Relaxation rate of a birth–death process with stimulated and spontaneous emission

A count n = 0, 1, 2, … rises by one at rate b(n) = 0.25(n + 1) (stimulated and spontaneous emission) and falls by one at rate d(n) = 0.5n + 0.5n/(n + 5) (decay + Michaelis–Menten removal). Bound the generator's gap Δ, with no cut-off on n.

Bounds are rounded outwards (lower ones down, upper ones up), and the constant B in Hardy's inequality is rounded up. Percentages come from the printed bounds.

For any observable f, the differences f(n+1) − f(n) decay under a tridiagonal matrix whose row n is −d(n), a(n) = b(n) + d(n+1), −b(n+1). Constants drop out, so its lowest level is Δ. A positive trial vector with successive ratios v(n) gives Chen's Barta-type bound Δ ≥ inf κ(n), κ = a(n) − d(n)/v(n−1) − b(n+1)v(n).
With v = 1, κ = (n² + 11n + 40)/[4(n + 5)(n + 6)], and runs 1/3, 13/42, 33/112, 41/144, 5/18, 3/11, …. Its infimum is the limit n → ∞, so Δ ≥ 1/4.
With v = 21/20, κ = (19n³ + 627n² + 4968n + 15540)/[1680(n + 5)(n + 6)], and runs 37/120, 0.300, 0.299, 0.303, 0.309, 0.316, …. Its least value is at n = 2, so Δ ≥ 0.299.

From π(n+1)/π(n) = b(n)/d(n+1), the equilibrium π runs 0.5654, 0.2423, 0.1060, 0.0471, 0.0212, 0.0096, 0.0044, 0.0020, …, with median 0. Hardy's inequality gives Δ ≥ 1/(4B), where B is the largest product of a tail's probability and the resistance Σ1/(πb) between it and the median. From the unrounded π, the largest is 0.435 × 7.07 for n ≥ 1. So Δ ≥ 1/(4 × 3.08) ≥ 0.0811.

To force κ ≥ x, take p(n) = b(n+1)v(n) from the pivots p(n) = a(n) − x − b(n)d(n)/p(n−1):
n | b | d | a | p at x = 0.305, rounded down | at 0.306, up
0 | 0.25 | 0 | 5/6 | 0.52833 | 0.52734
1 | 0.5 | 7/12 | 23/14 | 0.7858 | 0.78377
2 | 0.75 | 8/7 | 2.4375 | 1.0417 | 1.0379
3 | 1 | 1.6875 | 29/9 | 1.2972 | 1.2904
4 | 1.25 | 20/9 | 4 | 1.5536 | 1.5414
5 | 1.5 | 2.75 | 105/22 | 1.8126 | 1.7906
6 | 1.75 | 36/11 | 133/24 | 2.0769 | 2.0372
7 | 2 | 91/24 | 82/13 | 2.3514 | 2.2793
8 | 2.25 | 56/13 | 99/14 | 2.6444 | 2.5132
9 | 2.5 | 135/28 | 47/6 | 2.9701 | 2.7313
10 | 2.75 | 16/3 | 8.59375 | 3.3506 | 2.918
11 | 3 | 5.84375 | 159/17 | 3.8156 | 3.039
12 | 3.25 | 108/17 | 91/9 | 4.3948 | 3.0111
13 | 3.5 | 247/36 | 413/38 | – | 2.5873
14 | 3.75 | 140/19 | 11.625 | – | 0.63931
15 | 4 | 7.875 | 260/21 | – | −37.196
As p(12) ≥ (5/4)b(13), continue with v = 5/4. Then κ(13 + j) − 0.305 ≥ (15j³ + 718j² + 10961j + 52946)/[400(j + 18)(j + 19)] ≥ 0, so Δ ≥ 0.305. The pivot −37.196 shows that a finite block has a level at or below 0.306, so Δ ≤ 0.306.

The same two tests, with x optimized:
pivots kept | tail v | Δ ≥ | Δ ≤ | width over the best upper bound | seconds
3 | 21/20 | 0.3025 | 0.451 | 49% | 0.09
7 | 21/20 | 0.3044 | 0.326 | 7.1% | 0.08
10 | 21/20 | 0.30537 | 0.3101 | 1.5% | 0.07
13 | 51/50 | 0.305715 | 0.30659 | 0.29% | 0.07
16 | 51/50 | 0.305722 | 0.30589 | 0.055% | 0.08
20 | 51/50 | 0.305725 | 0.305740 | 0.0049% | 0.07
23 | 51/50 | 0.305725 | 0.305728 | <0.001% | 0.07

So 0.305725 ≤ Δ ≤ 0.305728, a width of under 0.001% of the upper bound. Hardy reaches 27% of that bound, and v = 21/20 reaches 98%. The test function n has ⟨b⟩/Var n ≈ 0.446/1.46, about 1.00 times that bound (uncertified).